Grand potential of free fermions on a three-dimensional net with coordination 3, 4, 5 and 6 at T = 1/2

The infinite net has sites A to E in each cell (r₁,r₂,r₃). The bonds are A–B, A–B(−1,0,0), A–C, A–C(0,0,−1), B–B(0,0,1), B–D, B–D(0,0,−1), C–C(0,0,1), C–E(0,−1,0), D–D(0,0,1), D–E, D–E(1,0,0) and their translates, where a bare letter means cell 0. Spinless fermions hop with the one-particle matrix h, whose elements are −1 on every bond, at zero chemical potential. With Boltzmann's constant 1, bound W = −T ln 2 − Ω, where Ω is the grand potential per site.

Bounds are rounded outwards (lower ones down, upper ones up), and the gaps between them come from the printed numbers.

Over h's eigenvalues ε, Ω = ⟨ε⟩/2 − T⟨ln 2cosh(ε/2T)⟩. So W is the mean of g(x) = (1/2) ln cosh(√x) over the spectrum of x = h². As a sum of T ln(1 + x/ν²) over Matsubara frequencies ν, g has derivatives of alternating sign. The largest absolute row sum of h is 6, so x ≤ 36.

Summing the squares in a row of hᵏ gives the diagonal of h²ᵏ.
At A, h²: 4×1² = 4; h⁴: 4² + 18×1² = 34; h⁶: 2×9² + 2×8² + 2×4² + 17×2² + 30×1² = 420.
At B, h²: 6×1² = 6; h⁴: 6² + 4×2² + 18×1² = 70; h⁶: 4×13² + 2×9² + 6² + 2×4² + 4×3² + 28×2² + 16×1² = 1070.
At C, h²: 5×1² = 5; h⁴: 5² + 16×1² = 41; h⁶: 2×9² + 2×8² + 7² + 4² + 18×2² + 22×1² = 449.
At D, h²: 6×1² = 6; h⁴: 6² + 4×2² + 16×1² = 68; h⁶: 4×13² + 2×8² + 6² + 2×4² + 4×3² + 22×2² + 20×1² = 1016.
At E, h²: 3×1² = 3; h⁴: 3² + 14×1² = 23; h⁶: 2×8² + 7² + 2×3² + 10×2² + 32×1² = 267.

For k = 0, 1, …, the moments mₖ = ⟨xᵏ⟩ begin 1, 24/5, 236/5, 3222/5, 53436/5, 998414/5, 20085938/5, 84715276. The means of (36 − x)xᵏ begin 156/5, 628/5, 5274/5, 62556/5, 925282/5, 15856966/5.

A Gauss, Radau or Lobatto rule replaces the spectrum by a few weighted nodes with the same moments up to order K, fixing none, one or both ends of x's range as nodes. The others are the roots of a polynomial that is orthogonal under the weight which vanishes at those ends. The rule integrates a Hermite interpolant of g, whose remainder has one sign, so rules with a node at 0 give lower bounds and the others upper bounds.
K = 1: Lobatto gives (13/15) g(0) + (2/15) g(36), so W ≥ 0.353.
   Gauss gives g(24/5), so W ≤ 0.756.
K = 2: Radau gives (151/295) g(0) + (144/295) g(59/6), so W ≥ 0.596.
   Radau gives 0.9758 g(157/39) + (151/6235) g(36) ≈ 0.6495 + 0.0643, so W ≤ 0.714.
K = 3: Lobatto gives 0.45123 g(0) + 0.54184 g(2637/314) + 0.0069331 g(36) ≈ 0 + 0.598 + 0.018, so W ≥ 0.616.
   Gauss, from the roots of 302x² − 5223x + 10816, gives 0.80818 g(2.4054) + 0.19182 g(14.889) ≈ 0.36440 + 0.30364, so W ≤ 0.669.
K = 4: Radau, from the roots of 5408x² − 130518x + 557403, gives 0.3340 g(0) + 0.58111 g(5.5444) + 0.08489 g(18.59) ≈ 0 + 0.48537 + 0.15359, so W ≥ 0.638.
   Radau, from the roots of 107090x² − 1611666x + 2867523, gives 0.7541 g(2.062) + 0.2437 g(12.99) + 0.002226 g(36) ≈ 0.301 + 0.355 + 0.006, so W ≤ 0.662.
K = 5: Lobatto, from the roots of x² − 21.897x + 84.279, gives 0.3079 g(0) + 0.5800 g(4.983) + 0.1114 g(16.91) + 0.0007233 g(36) ≈ 0 + 0.450 + 0.190 + 0.002, so W ≥ 0.642.
   Gauss, from the roots of 930871x³ − 28636976x² + 202672401x − 221015530, gives 0.5984 g(1.329) + 0.3554 g(8.553) + 0.04620 g(20.88) ≈ 0.166 + 0.397 + 0.090, so W ≤ 0.653.

Gaps are relative to the last row's midpoint, W ≈ 0.649, and some odd K are skipped.
K | W ≥ | W ≤ | gap/W
6 | 0.6466 | 0.6515 | 0.76%
7 | 0.6472 | 0.6496 | 0.37%
8 | 0.6481 | 0.6493 | 0.18%
10 | 0.64850 | 0.64878 | 0.043%
12 | 0.648584 | 0.648657 | 0.011%
14 | 0.648605 | 0.648625 | 0.0031%
These rules and 14 exact moments took 0.8 s. The high-temperature series begins 6/5 − 59/30 + 179/25 − 75701/2100 ≈ −29.65, with growing terms. Over a range of T, K = 8 gives:
T | W ≥ | W ≤
2 | 0.274651 | 0.274652
1 | 0.460134 | 0.460147
1/2 | 0.6481 | 0.6493
1/4 | 0.778 | 0.789
1/8 | 0.848 | 0.873

Now reverse the hopping's sign on the D–D(0,0,1) bonds.
At A, h²: 4×1² = 4; h⁴: 4² + 18×1² = 34; h⁶: 2×9² + 2×8² + 2×4² + 9×2² + 30×1² = 388.
At B, h²: 6×1² = 6; h⁴: 6² + 18×1² = 54; h⁶: 6×9² + 23×2² + 20×1² = 598.
At C, h²: 5×1² = 5; h⁴: 5² + 16×1² = 41; h⁶: 2×9² + 2×8² + 7² + 4² + 14×2² + 22×1² = 433.
At D, h²: 6×1² = 6; h⁴: 6² + 16×1² = 52; h⁶: 4×9² + 2×8² + 13×2² + 24×1² = 528.
At E, h²: 3×1² = 3; h⁴: 3² + 14×1² = 23; h⁶: 2×8² + 7² + 2×2² + 34×1² = 219.
The moments become 1, 24/5, 204/5, 2166/5, 26556/5, 359934/5, …, first differing at m₂. With the same K for both models, it takes K = 5 to prove that this lowers Ω, by W ≥ 0.658 against the old bound, W ≤ 0.653.